Onsager's bound for 50 ions in an anisotropic harmonic trap

50 classical point ions move in three dimensions: 40 of kind A (charge q = 1) and 10 of kind B (charge q = 4). A pair at distance r has the energy qq′/r, and the trap gives each particle q(x² + 2y² + 2z²)/2. Enclose the lowest energy E₀.

Bounds are rounded outwards (lower ones down, upper ones up), and the balanced spring constants down. Gaps come from the printed bounds.

Onsager's idea is to smear each charge over a ball of radius a. By Newton's theorem that can only lower the repulsions, and it adds the self-energy 3q²/(5a). The result is a charged fluid, whose energy is convex in its density, so it can't lie below the fluid's equilibrium.

The fluid. A uniform ellipsoid with charge Q = 80 cancels the trap if its semi-axes have the product 3Q/5 = 48 and its depolarizing factors are 1/5, 2/5 and 2/5. The semi-axes X, Y, Z = 5.274, 3.01684, 3.01684 balance spring constants of 0.99999, 1.99998, 1.99998, just below the true ones, which keeps the bound valid. Its energy is 0.9Q² R_F(X², Y², Z²) = 5760 × 0.2675828 ≈ 1541.277, with Carlson's elliptic integral.

Smearing also raises a particle's trap energy by (1/2)qa². The two costs are least at a³ = (3/5)q, when the ball has the fluid's density, and then total 0.9q²/a. The table uses the unrounded a.
kind | a | cost each | cost in all
A | 0.8434 | 1.06707 | 42.683
B | 1.3389 | 10.75537 | 107.554
Subtracting 150.237 gives E₀ ≥ 1391.04.

The best of 300 numerical descents gives 1391.04 ≤ E₀ ≤ 1392.85. Smearing adds 20.03 to each of its second moments Σqx², which the table compares with the fluid's.
axis | fluid's edge | farthest particle | fluid's moment | crystal's | smeared crystal's
x | 5.27 | 4.67 | 445.0 | 424.5 | 444.5
y | 3.02 | 2.39 | 145.6 | 125.8 | 145.8
z | 3.02 | 2.40 | 145.6 | 126.3 | 146.3

Overlapping balls account for 14.4% of the gap (uncertified, from unrounded values): 71 AA pairs within 1.69, the closest at 1.32 (2.2%); 84 AB pairs within 2.18, the closest at 1.75 (10.5%) and 13 BB pairs within 2.68, the closest at 2.28 (1.7%). The rest is the smeared crystal's energy above the fluid's. Relative to the correlation energy, 148.4, by which the crystal undercuts the 1541.277 of the fluid, the gap is 1.2%. Other shapes, each at its best size, do no better:
smearing | lower bound | gap
hollow spheres | 1383.53 | 6.3%
Gaussian clouds | 1385.94 | 4.7%
balls of one radius, 1.145 | 1384.03 | 5.9%

By the virial theorem the trap holds a third of E₀, so in any ground state its energy is between 463.68 and 464.29.